A particle in a convex quadrilateral

The vertices are A(0, 0), B(2, 0), C(3, 1) and D(0, 1). Bound the lowest eigenvalue λ of the continuum −∇² with hard walls.

Bounds are rounded outwards (lower ones down, upper ones up), and mean energies are rounded up. Gaps and errors come from the printed bounds.

Each side has a linear function d that vanishes on it, and a point's distance from it is d/|∇d|.

side | function | length | value at (1, 1/2) | length/distance
AB | d₁ = y | 2 | 1/2 | 4
BC | d₂ = y + 2 − x | √2 | 3/2 | 4/3
CD | d₃ = 1 − y | 3 | 1/2 | 6
DA | d₄ = x | 1 | 1 | 1

The area is S = 2.5, the perimeter P = 7.4142, and the last column adds up to Q = 12.333. As d₁ + d₃ = 1, the inradius is R ≤ 1/(1 + 1) ≤ 0.5000. With j = 2.4048255… the first zero of J₀, the classical inequalities for convex regions give:

name | inequality | bound
Hersch | λ ≥ (π/2R)² | 9.869
Makai | λ ≥ (πP/4S)² | 5.425
Faber–Krahn | λ ≥ πj²/S | 7.267
Pólya–Szegő | λ ≤ j²Q/2S | 14.27
Pólya | λ ≤ (πP/2S)² | 21.71

Next, |∇ψ|² = (∂yψ)² + (∂xψ)². The longest chords in these directions are 1×(0, 1) (between D and A) and 3×(1, 0) (between D and C). On a chord t×v, the squared derivative along v costs at least π²/t², so λ ≥ π²(1 + 1/9) ≥ 10.96.

Barta's bound is the infimum of −∇²φ/φ for a positive φ. With φ = d₁ d₃ d₄^0.5 that ratio is

0.25/d₄² + 2/(d₁d₃).

Exact Bernstein coefficients on 33 triangles show it to be at least 8.02. At (2.4997, 0.5), where d = (0.5, 0.0003, 0.5, 2.4997), it is 8.040. This bound is below Hersch's.

Crouzeix–Raviart elements prove λ₂ ≥ 16.7, so Temple's bound is mean − variance/(16.7 − mean). The trial states are d₁d₂d₃d₄ times a polynomial. The mean energy and variance below belong to the polynomial that is best for Temple, and Rayleigh's upper bound has its own.

degree | terms | mean | variance | Temple | Rayleigh | gap/Rayleigh | time
0 | 1 | 13.30 | 116 | no bound | 13.30 | – | 3 ms
1 | 3 | 11.88 | 11.53 | 9.48 | 11.86 | 20% | 6 ms
2 | 6 | 11.88 | 9.10 | 9.99 | 11.74 | 15% | 8 ms
4 | 15 | 12.70 | 4.90 | 11.47 | 11.67 | 1.7% | 10 ms
6 | 28 | 12.794 | 4.764 | 11.574 | 11.659 | 0.73% | 20 ms
8 | 45 | 12.741 | 4.585 | 11.582 | 11.6566 | 0.64% | 30 ms

Lehmann–Goerisch with 391 quintic finite-element functions gives 11.65498 ≤ λ ≤ 11.65501. Measured from the latter, Temple's error at degree 8 is about 46 times Rayleigh's. At B, with 135.0°, ψ grows as r^1.33, but these polynomials as r².